Two strictly correlated electrons in a dot of 16 squares

In the continuous plane, the density ρ is constant on unit squares, listed with their lowest corners: A (0,0) 0.1, B (1,0) 0.2, C (2,0) 0.35, D (3,0) 0.2, E (4,0) 0.1, F (0,1) 0.1, G (1,1) 0.15, H (2,1) 0.2, J (3,1) 0.15, K (0,2) 0.05, L (1,2) 0.1, M (2,2) 0.1, P (0,3) 0.05, Q (1,3) 0.05, R (2,3) 0.05, Y (2,4) 0.05. Pairs at distance d repel with w = 1/d. V is the least mean repulsion of any plan, a joint distribution of the 2 positions with density ρ.

Bounds on V are rounded outwards (lower ones down, upper ones up). Gaps come from the printed numbers.

With ∫rρ = (4.45, 2.75) and ∫r²ρ ≈ 18.53, the mean d² of a pair is at most about 2(18.53 − 27.37/2) = 9.69, which would need a fixed centre of mass. As w is falling and convex in d², V ≥ 0.321.

A plan on cell centres becomes a continuous one, with the same distances, when all particles slide together across their cells. This one gives V ≤ 0.399:
probability | cells | d² | repulsion, rounded
0.1 | AH | 5 | 0.447
0.15 | BJ | 5 | 0.447
0.05 | BM | 5 | 0.447
0.05 | CK | 8 | 0.354
0.1 | CL | 5 | 0.447
0.05 | CM | 4 | 0.500
0.05 | CQ | 10 | 0.316
0.05 | CR | 9 | 0.333
0.05 | CY | 16 | 0.250
0.1 | DF | 10 | 0.316
0.1 | DG | 5 | 0.447
0.05 | EG | 10 | 0.316
0.05 | EH | 5 | 0.447
0.05 | HP | 8 | 0.354

For a lower bound, take any plan and round each coordinate up or down at random, independently and without bias, to a mesh of spacing h. That adds a variance of h²/6 on average, so if w″ ≤ κ the repulsion rises by at most κh²/6 for each pair and axis, or κh²/3 in all. Lowering 1/d to (3c² − d²)/(2c³) for d < c makes κ = 2/c³. Whatever the plan, each cell's weight goes equally to its corners, giving node occupations m. So for any potential u on the nodes, the rounded plan costs at least the mesh bound, Σmu + min(repulsion − Σu), minimized over all their configurations. For h = 1 and c = 2.7, with an optimal u rounded:
y = 0, x = 0, 1, 2, 3, 4, 5: m = 0.025, 0.075, 0.1375, 0.1375, 0.075, 0.025; u = 0.086, 0.162, 0.23, 0.211, 0.136, 0.06
y = 1, x = 0, 1, 2, 3, 4, 5: m = 0.05, 0.1375, 0.225, 0.225, 0.1125, 0.025; u = 0.116, 0.229, 0.313, 0.288, 0.175, 0.091
y = 2, x = 0, 1, 2, 3, 4: m = 0.0375, 0.1, 0.1375, 0.1125, 0.0375; u = 0.099, 0.211, 0.288, 0.262, 0.158
y = 3, x = 0, 1, 2, 3: m = 0.025, 0.0625, 0.075, 0.0375; u = 0.06, 0.136, 0.174, 0.157
y = 4, x = 0, 1, 2, 3: m = 0.0125, 0.025, 0.0375, 0.025; u = 0.019, 0.06, 0.091, 0.074
y = 5, x = 2, 3: m = 0.0125, 0.0125; u = 0.007, 0
Rounded down, Σmu is 0.4169 and the minimum is −0.0713, with particles at (3, 1) and (0, 4).

Finer meshes, with upper bounds from sliding plans across cells of side h (the best of which stands for V in gap/V), give
h | nodes | c | mesh bound | κh²/3, rounded up | V ≥ | V ≤ | gap/V | time
1 | 27 | 2.7 | 0.345 | 0.034 | 0.311 | 0.399 | 24% | 0.02 s
1/2 | 85 | 2.6 | 0.3575 | 0.0095 | 0.3480 | 0.3752 | 7.4% | 0.04 s
1/3 | 175 | 2.5 | 0.3619 | 0.0048 | 0.3571 | 0.3707 | 3.7% | 0.08 s
1/4 | 297 | 2.4 | 0.3644 | 0.0031 | 0.3613 | 0.3698 | 2.3% | 0.2 s
1/6 | 637 | 2.4 | 0.3650 | 0.0014 | 0.3636 | 0.3686 | 1.4% | 0.8 s
1/8 | 1105 | 2.3 | 0.36660 | 0.00086 | 0.36574 | 0.36830 | 0.70% | 3 s

Averages over the finest plan (uncertified):
one electron in | its partner's position | distance
A, around (0.5, 0.5) | (2.9, 1.5) | 2.6
B, around (1.5, 0.5) | (3.3, 1.9) | 2.5
C, around (2.5, 0.5) | (1.6, 3.0) | 2.9
D, around (3.5, 0.5) | (1.3, 1.7) | 2.6
E, around (4.5, 0.5) | (1.9, 1.3) | 2.8
F, around (0.5, 1.5) | (3.2, 0.9) | 2.8
G, around (1.5, 1.5) | (3.9, 0.5) | 2.6
H, around (2.5, 1.5) | (1.7, 1.0) | 2.7
J, around (3.5, 1.5) | (1.1, 0.7) | 2.6
K, around (0.5, 2.5) | (2.8, 0.7) | 2.9
L, around (1.5, 2.5) | (2.8, 0.3) | 2.6
M, around (2.5, 2.5) | (2.1, 0.2) | 2.4
P, around (0.5, 3.5) | (2.5, 0.9) | 3.3
Q, around (1.5, 3.5) | (2.4, 0.6) | 3.1
R, around (2.5, 3.5) | (2.1, 0.5) | 3.0
Y, around (2.5, 4.5) | (2.2, 0.9) | 3.6